Cutting a C₁₃H₁₁ radical with two hexagons into fragments: lower bounds in the Hubbard model

The molecule is C₁₃H₁₁, with the SMILES [CH2]c1ccc(-c2ccccc2)cc1. Its 13 carbons, numbered in that order, have one π orbital each, and the 14 bonds are 1–2–…–11, 12–13, 2–13, 5–12 and 6–11. The Hamiltonian is H = −t Σ hᵢⱼ + U Σ nᵢ↑nᵢ↓, where hᵢⱼ = Σσ (c†ᵢσ cⱼσ + h.c.) hops along a bond. Here t = 1 and U = 4, so energies are in units of t.

We bound E₀, the lowest energy of this finite lattice model with 13 π electrons, using interacting pieces of at most six atoms.

Bounds are rounded outwards (lower ones down, upper ones up), unless marked “about”. Gaps and percentages come from the printed numbers.

From above, the best determinant found gives −6.497 and a matrix-product state of bond dimension 200 gives E₀ ≤ −7.987, with a hopping energy of −13.7. For a lower bound, put xᵢ = nᵢ − 1 and qᵢ = xᵢ²/2. Since Σxᵢ = 0, the on-site terms equal 4Σqᵢ. If H is cut into pieces, E₀ is at least the sum of their lowest eigenvalues, each taken over all electron numbers N and spins S (Anderson's bound).

Start with the stars (an atom and its neighbours). A piece that lies inside a larger one is dropped. Each term is shared equally among those of the 12 pieces that contain it. Like pieces share a row.

piece | how many | N, S | energy ≥
−h₁₂ − (1/2)(h₂₃ + h₂,₁₃) + 4q₁ + (4/3)(q₂ + q₃ + q₁₃) | 1 | 4, 1 | −1.4082
−(1/2)(h₂₃ + h₃₄) + (4/3)(q₂ + q₃ + q₄) | 5 | 3, 1/2 | −0.7932
−(1/2)(h₃₄ + h₄₅) + (4/3)(q₃ + q₄) + q₅ | 4 | 3, 1/2 | −0.8247
−(1/2)(h₄₅ + h₅₆ + h₅,₁₂) + (4/3)(q₄ + q₁₂) + q₅ + q₆ | 2 | 4, 1 | −1.1152

So E₀ ≥ −1.4082 − 5×0.7932 − 4×0.8247 − 2×1.1152 = −10.9034. The pieces' ground states disagree: ⟨h₂₃⟩ is 0.76 in {1, 2, 3, 13} but 1.22 in {2, 3, 4} (the symmetry-averaged trial state has 0.88), and ⟨q₃⟩ is 0.048 in {1, 2, 3, 13} but 0.143 in {2, 3, 4} (the trial state has 0.106). Moving a little of a term to the piece where it contributes the higher energy raises the sum.

The next table tunes the shares, then adds a free-electron piece that spans the whole graph (its minimum is −Σ|one-electron levels|), and then lets overlapping pieces trade terms Sᵢ·Sⱼ, xᵢxⱼ and longer hops that cancel in the sum. A linking piece is a bond that those rings miss, with its neighbours if that makes at most six.

pieces | how many | atoms in each | equal | tuned | free piece | trades | gap/hopping energy | seconds
bonds | 14 | 2 | −17.93 | −17.88 | −14.10 | −14.10 | 45% | 0.7
stars | 12 | 3–4 | −10.91 | −9.55 | −9.55 | −9.48 | 11% | 1.6
connected triples | 18 | 3 | −11.82 | −10.68 | −10.60 | −10.57 | 19% | 2.0
hexagons with linking pieces | 4 | 4–6 | −9.65 | −8.77 | −8.77 | −8.65 | 4.8% | 9.7
connected sets of four | 25 | 4 | −11.56 | −9.24 | −9.24 | −8.94 | 7.0% | 6.7
bonds with all their neighbours | 13 | 4–6 | −10.64 | −9.05 | −9.05 | −8.78 | 5.8% | 9.3

For the hexagons with linking pieces, the three steps remove 53%, 0% and 7% of the equal shares' gap. Without the free piece, the tuned bonds do worse than simply dropping U, which gives about −17.14.

Here is a whole certificate on the hexagons with linking pieces, with the shares from the column “trades” rounded. One piece is left with no terms. A piece's slack is its mean in the trial state less its bound.

piece | copies | N, S | energy ≥ | slack
−h₁₂ − 0.6(h₂₃ + h₂,₁₃) + 4q₁ + 3.2q₂ + 0.2(q₃ + q₁₃) − 0.3(x₂x₃ + x₂x₁₃ + x₃x₁₃) + 0.4(S₂·S₃ + S₂·S₁₃ + S₃·S₁₃) | 1 | 3, 1/2 or 5, 1/2 | −1.527 | 0.110
−0.4(h₂₃ + h₂,₁₃) − (h₃₄ + h₁₂,₁₃) − 0.7(h₄₅ + h₅,₁₂) + 0.8q₂ + 3.8(q₃ + q₄ + q₁₂ + q₁₃) + 1.1q₅ + 0.3(x₂x₃ + x₂x₁₃ + x₃x₁₃) − 0.2(x₄x₅ + x₅x₁₂) + 0.1x₄x₁₂ − 0.4(S₂·S₃ + S₂·S₁₃ + S₃·S₁₃) + 0.1(S₄·S₅ + S₅·S₁₂) | 1 | 6, 0 | −2.529 | 0.228
−0.3(h₄₅ + h₅,₁₂) − h₅₆ − 0.6(h₆₇ + h₆,₁₁) + 0.2(q₄ + q₁₂) + 2.9q₅ + 4q₆ + 0.4(q₇ + q₁₁) + 0.2(x₄x₅ + x₅x₁₂ + x₆x₇ + x₆x₁₁) − 0.1x₄x₁₂ − 0.2x₇x₁₁ − 0.1(S₄·S₅ + S₅·S₁₂) + 0.5(S₆·S₇ + S₆·S₁₁) + 0.4S₇·S₁₁ | 1 | 6, 0 | −1.912 | 0.257
−0.4(h₆₇ + h₆,₁₁) − (h₇₈ + h₈₉ + h₉,₁₀ + h₁₀,₁₁) + 3.6(q₇ + q₁₁) + 4(q₈ + q₉ + q₁₀) − 0.2(x₆x₇ + x₆x₁₁) + 0.2x₇x₁₁ − 0.5(S₆·S₇ + S₆·S₁₁) − 0.4S₇·S₁₁ | 1 | 6, 1 | −2.710 | 0.095

So E₀ ≥ −1.527 − 2.529 − 1.912 − 2.710 = −8.678. The slacks add up to 0.690, which is this certificate's gap up to rounding, and 37% of that lies in the piece on {4, 5, 6, 7, 11, 12}. The best entry in the table of all the cuts gives −8.65 ≤ E₀ ≤ −7.987.